Branching on symmetry in a 2-RDM bound: 9 electrons in 7 orbitals of the ozonide ion with its O2–O3 bond stretched to 2.75 Å

The ozonide ion (O₃⁻, SMILES [O]O[O-], with its heavy atoms numbered from the left), with its O2–O3 bond stretched from 1.33 to 2.75 Å. It lies in the xy plane. Bond lengths in Å: O1–O2 1.33. We keep 9 electrons in 7 delocalized ROHF/cc-pVDZ orbitals of the doublet, named by their main parts, and freeze the other 16. Filled in the mean field: 1 = s(O2) + σ(O1–O2), 2 = s(O2) − σ(O1–O2), 3 = πz(O1–O2), 4 = p(O2). Half filled: 5 = πz*(O1–O2). Empty: 6 = p(O3), 7 = σ*(O1–O2).

H = Σ h_pq E_pq + ½ Σ (pq|rs)(E_pq E_rs − δ_qr E_ps), where E_pq = a_p†a_q + b_p†b_q, and a and b annihilate up and down electrons. Our bounds are for this finite model, defined by these rounded integrals, with h_pq = h_qp, (pq|rs) = (qp|rs) = (rs|pq) and all others zero. Repulsion integrals under 12 were replaced by their mean field. All energies are in millihartree.
h11 = −5829, h22 = −5006, h33 = −4649, h44 = −4839, h55 = −3945, h66 = −1684, h77 = −4464, h12 = −8, h16 = −28, h17 = 556, h26 = −157, h27 = −354, h35 = 600, h46 = −696
(11|11) = 751, (11|22) = 654, (11|33) = 628, (11|44) = 677, (11|55) = 528, (11|66) = 217, (11|77) = 694, (22|22) = 672, (22|33) = 569, (22|44) = 603, (22|55) = 519, (22|66) = 217, (22|77) = 643, (33|33) = 590, (33|44) = 568, (33|55) = 528, (33|66) = 204, (33|77) = 591, (44|44) = 724, (44|55) = 441, (44|66) = 252, (44|77) = 581, (55|55) = 622, (55|66) = 182, (55|77) = 591, (66|66) = 750, (66|77) = 202, (77|77) = 742
(12|12) = 152, (13|13) = 100, (14|14) = 117, (15|15) = 38, (17|17) = 124, (23|23) = 38, (24|24) = 46, (25|25) = 34, (27|27) = 164, (34|34) = 26, (35|35) = 177, (37|37) = 28, (45|45) = 12, (46|46) = 44, (47|47) = 29, (57|57) = 31
(11|12) = −21, (11|17) = −116, (11|26) = 22, (11|27) = 53, (11|35) = −109, (11|46) = 106, (22|12) = 23, (22|17) = −14, (22|26) = 23, (22|27) = 47, (22|35) = −71, (22|46) = 88, (33|17) = −68, (33|26) = 19, (33|27) = 27, (33|35) = −75, (33|46) = 83, (44|12) = 76, (44|16) = 14, (44|17) = −116, (44|26) = 18, (44|27) = 112, (44|35) = −154, (44|46) = 108, (55|12) = −71, (55|17) = 18, (55|26) = 18, (55|27) = −85, (55|35) = 82, (55|46) = 59, (66|12) = 19, (66|14) = 23, (66|24) = 17, (66|26) = −17, (66|27) = 22, (66|35) = −27, (66|46) = −93, (66|67) = 16, (77|12) = −83, (77|17) = −52, (77|26) = 22, (77|27) = −32, (77|46) = 88, (77|67) = −12
(12|27) = 121, (12|35) = −104, (12|46) = 14, (13|15) = −46, (13|23) = 20, (13|25) = −42, (13|37) = −22, (13|57) = 31, (14|16) = 25, (14|24) = 49, (14|47) = −36, (15|23) = −28, (15|25) = 12, (15|37) = 22, (17|27) = −75, (17|35) = 86, (17|46) = −25, (23|57) = −15, (25|57) = −17, (27|35) = −132, (27|46) = 21, (34|45) = −17, (35|46) = −30

We want a narrow window on the energy E of the lowest doublet. Does symmetry help more than further positivity conditions? The variational 2-RDM (two-electron reduced density matrix) lower bound, or bootstrap, is a semidefinite program. Its unknowns are the one- and two-body moments (expectation values), and it minimizes ⟨H⟩ under conditions that the true state meets. The moments that it finds, the minimizer, need not be those of any state. They can be taken real, and averaged over spin rotations and the changes of orbitals' signs that leave H unchanged. For an open shell, averaging over rotations makes the program smaller but the bound weaker. We start with the sum rules ⟨N⟩ = 9, ⟨E_pq N⟩ = 9⟨E_pq⟩ and ⟨S²⟩ = ¾, and with ⟨O†O⟩ ≥ 0 for every O that removes two electrons (the P condition), adds two (Q) or moves one (G). Our plan from the start is to branch on a symmetry. In the first step we compare that with some cheap conditions, and then we set a target for the gap. At each later step we try further conditions, going on to larger ones, up to a limit, if none gains much. We shortlist them by their results, and from that list keep the cheapest that meets the target, or else the cheapest that gains at least two thirds as much as the best.

For orbital 1, say, n1 = E11, m1 = 2 − n1, q1 = n1 − 1, S1 is its spin, and z1, s1 and d1 project on zero, single and double occupation. A configuration lists the number of electrons in each orbital. The upper bound comes from a trial state, here the lowest doublet eigenvector, at −24311.891. Its main configurations, with their weights rounded down, are 2222100 93.9%, 2112201 1.9%, 2221110 0.99%, 2022102 0.71%, 2212200 0.50%, 2211210 0.47%. Numbers are computed in floating point unless they are called proved. Proved bounds are rounded outwards. Unproved energies and gains can be off by 1 in their last digit, as we round them so that they add up. Working uses the printed numbers, an expectation value given without working uses the unrounded moments, and a 0 may be a small number rounded.

Step 1. P, Q and G give −24321.900, which leaves a gap of 10.009. We show a few of the moments, rounded, in units of 10⁻⁴. We mostly pick ones that differ a lot from the trial state's, or that a test below depends on.
moment | meaning | trial state | minimizer
d7 | σ*(O1–O2) doubly occupied | 123 | 187
n6 | electrons in p(O3) | 230 | 661
q5 | excess electrons in πz*(O1–O2) | 328 | 129
n6n7 | electrons in p(O3) times electrons in σ*(O1–O2) | 29 | 570
S2·S7 | spin correlation of orbital 2 and σ*(O1–O2) | −148 | −165
E53 | an electron from πz(O1–O2) to πz*(O1–O2) | 620 | 572
E72E53 | electrons from orbital 2 to σ*(O1–O2) and from πz(O1–O2) to πz*(O1–O2) | 1915 | 2203
Against the trial state, the minimizer changes the terms of H that move no electrons by +21.23. Among the others, it saves most on moving an electron from πz(O1–O2) to πz*(O1–O2) (−8.39), then two electrons from orbital 2 and πz(O1–O2) to πz*(O1–O2) and σ*(O1–O2) (−7.59), then a pair from πz(O1–O2) to πz*(O1–O2) (−4.03).

To find the numbered tests, we scan thousands of simple inequalities at the minimizer, and pick a few that it breaks, favouring short ones with a large estimated gain. For contrast, we sometimes add one that it meets.

(1) An odd number of electrons in orbitals 1 and 2 leaves a net spin. With Y = m1 + m2 − 1 and T = S1 + S2 + 2 S7, Y + 2Tz is odd, so its square is at least 1, and averaging over rotations gives 3Y² + 4T² ≥ 3.
⟨Y²⟩ = ⟨1 − m1 − m2 + 2 z1 + 2 z2 + 2 m1m2⟩ = 10000 − 114 − 466 + 2(26) + 2(90) + 2(54) = 9760
⟨T²⟩ = ⟨¾ s1 + ¾ s2 + 3 s7 + 2 S1·S2 + 4 S1·S7 + 4 S2·S7⟩ = ¾(62) + ¾(286) + 3(215) + 2(−17) + 4(−24) + 4(−165) = 116
⟨3Y² + 4T² − 3⟩ = 3(9760) + 4(116) − 30000 = −256, which is impossible. The trial state gives 189. Mixing in 256/445 ≈ 58% of the trial state would repair it, so alone it can close at most that much of the gap.

Erdahl's T1 condition is ⟨O†O + OO†⟩ ≥ 0 for any sum O of products of three annihilators. The three-body terms cancel. T2 is like T1, but for products of a creator followed by two annihilators. T2′ extends T2 by letting each of its two squares add its own single annihilators, on any of the same orbitals, to O. Braces limit O to some orbitals. We can ask that a few orbitals have a positive reduced density matrix, with only the electron numbers and spins that the other orbitals can complete. Its higher moments are new unknowns, shared with any other condition on those orbitals.
A condition's cost is its number of Lagrange multipliers: one for an equation or inequality, and r(r + 1)/2 for each spin block with r rows, which makes 3724 for P, Q and G. Its least eigenvalue is that of its matrix at the current minimizer, in the moments' units, with a row for each distinct product of operators. Its gain is the rise in the bound when we add it and solve again. A density matrix has a row for each allowed state. Higher moments are chosen to make the least eigenvalue as large as possible, even where kept conditions share them.
To search for good orbitals for a type of condition, we estimate the gains of many choices, solve with up to three of the most promising, and list the best. Other candidates may just take the orbitals of a numbered test. In all we solve with 11 conditions, and list 5.
condition | cost | least eigenvalue | gain
(1) alone | 1 | – | 0.099
T2 on {4,6} | 39 | −22 | 0.135
T2′ on {4,6} | 81 | −22 | 0.135
density matrix of {1,2,7} | 104 | −1.1 | 0.328
T1 on {2,3,5,7} | 220 | −98 | 1.257

Now consider symmetry. Every term of H changes the number of electrons in {3,5} by an even amount, so an eigenstate can be taken to have a definite parity there, which is that of the number of singly occupied orbitals.
{3,5} is odd in the trial state, which requires −1 + s3 + s5 = 0. The minimizer has ⟨−1 + s3 + s5⟩ = −10000 + 188 + 9583 = −229, which shows that it mixes in the other parity.

We can add the density matrix of such a set with both parities, or branch: solve once with only its even states and once with only its odd ones, and take the lower of the two bounds.
orbitals | both parities | even | odd | gain
{3,5} | −24321.900 | −24255.420 | −24319.562 | 2.338
As planned, we branch on {3,5}, which gains more than the best of the conditions above, though we put a low cap on their cost. Adding all of T1 instead would gain 4.559 at a cost of 6958. The even branch is already above the trial state, so only the odd one needs more work, and its gap is 7.671. We set a target of 2. From now on, a density matrix keeps only the states that can occur in that branch.

Step 2.
moment | meaning | trial state | minimizer
d7 | σ*(O1–O2) doubly occupied | 123 | 185
n6 | electrons in p(O3) | 230 | 405
n6n7 | electrons in p(O3) times electrons in σ*(O1–O2) | 29 | 386
S4·S6 | spin correlation of p(O2) and p(O3) | −125 | −178
E72E53 | electrons from orbital 2 to σ*(O1–O2) and from πz(O1–O2) to πz*(O1–O2) | 1915 | 2075

(2) An odd number of electrons in orbital 2 leaves a net spin. With Y = m2 − 1 and T = 2 S1 + S2 + 2 S7, Y + 2Tz is odd, so 3Y² + 4T² ≥ 3.
⟨Y²⟩ = ⟨1 − m2 + 2 z2⟩ = 10000 − 456 + 2(88) = 9720
⟨T²⟩ = ⟨3 s1 + ¾ s2 + 3 s7 + 4 S1·S2 + 8 S1·S7 + 4 S2·S7⟩ = 3(62) + ¾(279) + 3(192) + 4(−16) + 8(−23) + 4(−154) ≈ 107
⟨3Y² + 4T² − 3⟩ = 3(9720) + 4(107) − 30000 = −412, which is impossible. The trial state gives 246.

(3) The spin of p(O3) can couple to p(O2) only while that holds one electron, and S4·S6 is −¾ in a singlet and ¼ in a triplet. So S4·S6 ≥ −¾ s4.
⟨¾ s4 + S4·S6⟩ = ¾(197) + (−178) ≈ −30, which is impossible. The trial state gives 0.5.

Three sets in braces give the orbitals for each of O's three factors. Doublet or quartet limits O to that spin.
We solve with 26 conditions, and list 12. From a long list like this one we also drop some at random, but never the best of all.
condition | cost | least eigenvalue | gain
(3) alone | 1 | – | 0.101
density matrix of {4,6} | 15 | −5.4 | 0.132
density matrix of {1,2,7} | 98 | −1.5 | 0.506
(2) for every choice of orbitals | 105 | – | 0.227
quartet T1 on {1,2,3,5,6,7} | 210 | −12 | 0.066
T1 on {2,3,5,7} | 220 | −50 | 0.384
T1 on {1,2,5,7} | 220 | −59 | 0.504
quartet T2 on {2,4,6,7} | 300 | −61 | 0.661
T2 on {5,7}†{2,7}{1,2,5} | 308 | −44 | 1.034
quartet T2 on {2,5,7}†{2,5,6,7}{4,5,6,7} | 465 | −53 | 0.765
T2′ on {2,7}†{5,7}{1,2,5} | 520 | −72 | 0.981
T1 on {2,5,7}{1,2,3,5}{2,3,5,7} | 685 | −72 | 1.784
We keep T1 on {2,5,7}{1,2,3,5}{2,3,5,7}, and the gap falls to 5.887.

Step 3.
moment | meaning | trial state | minimizer
m2n7 | holes in orbital 2 times electrons in σ*(O1–O2) | 560 | 647
m4n7 | holes in p(O2) times electrons in σ*(O1–O2) | 44 | 231
n6n7 | electrons in p(O3) times electrons in σ*(O1–O2) | 29 | 255
E71² | a pair from orbital 1 to σ*(O1–O2) | −759 | −928
E72E53 | electrons from orbital 2 to σ*(O1–O2) and from πz(O1–O2) to πz*(O1–O2) | 1915 | 2044

(4) An odd number of electrons in orbitals 1, 2, 4 and 7 leaves a net spin. With Y = m1 + m2 + m4 − n7 − 1 and T = S1 + S2 − S4 + S7, Y + 2Tz is odd, so 3Y² + 4T² ≥ 3.
⟨Y²⟩ = ⟨1 − m1 − m2 − m4 + 3 n7 + 2 z1 + 2 z2 + 2 z4 + 2 d7 + 2 m1m2 + 2 m1m4 − 2 m1n7 + 2 m2m4 − 2 m2n7 − 2 m4n7⟩ = 10000 − 116 − 429 − 327 + 3(568) + 2(28) + 2(88) + 2(60) + 2(166) + 2(35) + 2(28) − 2(202) + 2(86) − 2(647) − 2(231) = 9654
⟨T²⟩ = ⟨¾ s1 + ¾ s2 + ¾ s4 + ¾ s7 + 2 S1·S2 − 2 S1·S4 + 2 S1·S7 − 2 S2·S4 + 2 S2·S7 − 2 S4·S7⟩ = ¾(59) + ¾(253) + ¾(207) + ¾(235) + 2(−19) − 2(−1) + 2(−22) − 2(−1) + 2(−154) − 2(17) = 145.5
⟨3Y² + 4T² − 3⟩ = 3(9654) + 4(145.5) − 30000 = −456, which is impossible. The trial state gives 217. So alone it can close at most 456/673 ≈ 68% of the gap.

(5) An orbital that is empty or doubly occupied acts as a spin ½ (Anderson's pseudospin), which adding a pair flips. W = ¼[(n4 − 1)(n5 − 1) + (E45² + E54²)] is a product of the pseudospins of p(O2) and πz*(O1–O2). It is ¼ or −¾ if neither is singly occupied, and otherwise 0. So W ≤ ¼(1 − s5).
⟨¼(1 − s5) − W⟩ = ⟨¼ − ¼ q5 − ¼ s5 + ¼ m4q5 − ½ E54²⟩ = 2500 − ¼(352) − ¼(9640) + ¼(28) − ½(3) = 7.5, so it holds. The trial state gives 14.3.

We solve with 34 conditions, and list 12.
condition | cost | least eigenvalue | gain
(4) alone | 1 | – | 0.155
(5) for every choice of orbitals | 42 | – | 0.000
T1 on {4,6}{4,6}{1,2,4,5,7} | 181 | −26 | 0.213
quartet T1 on {1,2,3,5,6,7} | 210 | −2.6 | 0.016
T2 on {5,7}†{2,7}{1,2,5} | 308 | −8.9 | 0.088
T2′ on {2,4,6,7}†{6}{2,4,7} | 606 | −24 | 0.200
density matrix of {1,2,6,7} | 637 | −1.3 | 0.891
density matrices of {1,2,5,7} and {1,2,6,7} | 1319 | −1.3 | 1.679
T2′ on {1,2,4,7}†{4,6}{2,4,6,7} | 1921 | −30 | 0.421
T1 on {1,2,3,4,6,7} | 2695 | −34 | 0.871
quartet T2 on {1,2,4,7}†{1,3,4,5,6,7}{2,3,4,5,6,7} | 3570 | −29 | 1.154
T2′ on {1,2,4,6,7}†{4,6,7}{2,4,6,7} | 4120 | −47 | 0.773
The last addition has cut the gain of T2 on {5,7}†{2,7}{1,2,5} from 1.034 to 0.088. We keep the density matrices of {1,2,5,7} and {1,2,6,7}, and the gap falls to 4.208.

Step 4.
moment | meaning | trial state | minimizer
m2n6 | holes in orbital 2 times electrons in p(O3) | 19 | 115
m2n7 | holes in orbital 2 times electrons in σ*(O1–O2) | 560 | 618
m3n7 | holes in πz(O1–O2) times electrons in σ*(O1–O2) | 252 | 342
n6n7 | electrons in p(O3) times electrons in σ*(O1–O2) | 29 | 173
E52E73 | electrons from orbital 2 to πz*(O1–O2) and from πz(O1–O2) to σ*(O1–O2) | −856 | −715
Against the trial state, the minimizer changes the terms of H that move no electrons by +9.06. Among the others, it saves most on moving two electrons from orbital 2 and πz(O1–O2) to πz*(O1–O2) and σ*(O1–O2) (−2.97), then a pair from orbital 2 to σ*(O1–O2) (−1.40), then two electrons from πz(O1–O2) and p(O2) to πz*(O1–O2) and p(O3) (−1.38).

(6) An odd number of electrons in orbitals 1, 2, 3 and 7 leaves a net spin. With Y = m1 + m2 + m3 − n7 − 1 and T = S1 + S2 + S3 + S7, Y + 2Tz is odd, so 3Y² + 4T² ≥ 3.
⟨Y²⟩ = ⟨1 − m1 − m2 − m3 + 3 n7 + 2 z1 + 2 z2 + 2 z3 + 2 d7 + 2 m1m2 + 2 m1m3 − 2 m1n7 + 2 m2m3 − 2 m2n7 − 2 m3n7⟩ = 10000 − 112 − 423 − 392 + 3(554) + 2(20) + 2(83) + 2(13) + 2(148) + 2(29) + 2(58) − 2(189) + 2(241) − 2(618) − 2(342) = 9621
⟨T²⟩ = ⟨¾ s1 + ¾ s2 + ¾ s3 + ¾ s7 + 2 S1·S2 + 2 S1·S3 + 2 S1·S7 + 2 S2·S3 + 2 S2·S7 + 2 S3·S7⟩ = ¾(73) + ¾(258) + ¾(365) + ¾(259) + 2(−20) + 2(−30) + 2(−26) + 2(−33) + 2(−158) + 2(35) ≈ 252
⟨3Y² + 4T² − 3⟩ = 3(9621) + 4(252) − 30000 = −129, which is impossible. The trial state gives 163. So alone it can close at most 129/292 ≈ 44% of the gap.

We solve with 11 conditions, and list 10.
condition | cost | least eigenvalue | gain
(6) alone | 1 | – | 0.029
density matrices of {1,4,6}, {2,4,6}, {4,5,6} and {4,6,7} | 393 | −1.5 | 0.226
quartet T1 | 630 | −5.3 | 0.008
density matrix of {1,2,3,7} | 682 | −0.33 | 0.524
quartet T2 on {1,2,4,7}†{1,3,4,5,6,7}{2,3,4,5,6,7} | 3570 | −23 | 0.365
T1 on {2,6,7}{1,3,4,5,6,7}{2,3,4,5,6,7} | 4501 | −14 | 0.220
all of T1 | 6958 | −21 | 0.703
quartet T2 on {1,2,3,4,5,7}†{1,3,4,5,6,7}{2,3,4,5,6,7} | 8001 | −28 | 0.618
T2 on {1,2,4,6,7}†{2,4,6,7}{1,2,4,6,7} | 8535 | −33 | 0.345
T2′ on {1,2,3,4,5,7} | 30201 | −55 | 2.333
We keep T2′ on {1,2,3,4,5,7}, and the gap falls to 1.875.

That meets the target. Without branching, the same additions and the density matrix of {3,5} with both parities would leave 2.267. For comparison, the odd branch would leave 4.476 with all of T1 at a cost of 6958, or 0.665 with all of T2′ at a cost of 74781.

For the member of the multiplet with Sz = S, which S₊ annihilates, instead of the average over rotations, P, Q and G alone would cost 10675 and leave an energy gap of 4.707.

For the conditions that we kept, the Lagrange multipliers write H as a constant plus terms with nonnegative expectation values (a sum-of-squares certificate, too long to print). Rounding them and the trial state, checking in exact arithmetic and rounding the result outwards proves that the even branch is at least −24255.420, and that −24313.767 ≤ E ≤ −24311.890.
Evaluating the certificate in the trial state shows where the remaining gap is, rounded so as to add up: 0.016 in P, 0.143 in Q, 1.224 in G, 0.038 in the density matrices of {1,2,5,7} and {1,2,6,7} and 0.454 in T2′ on {1,2,3,4,5,7}. The other conditions have under 0.001 each.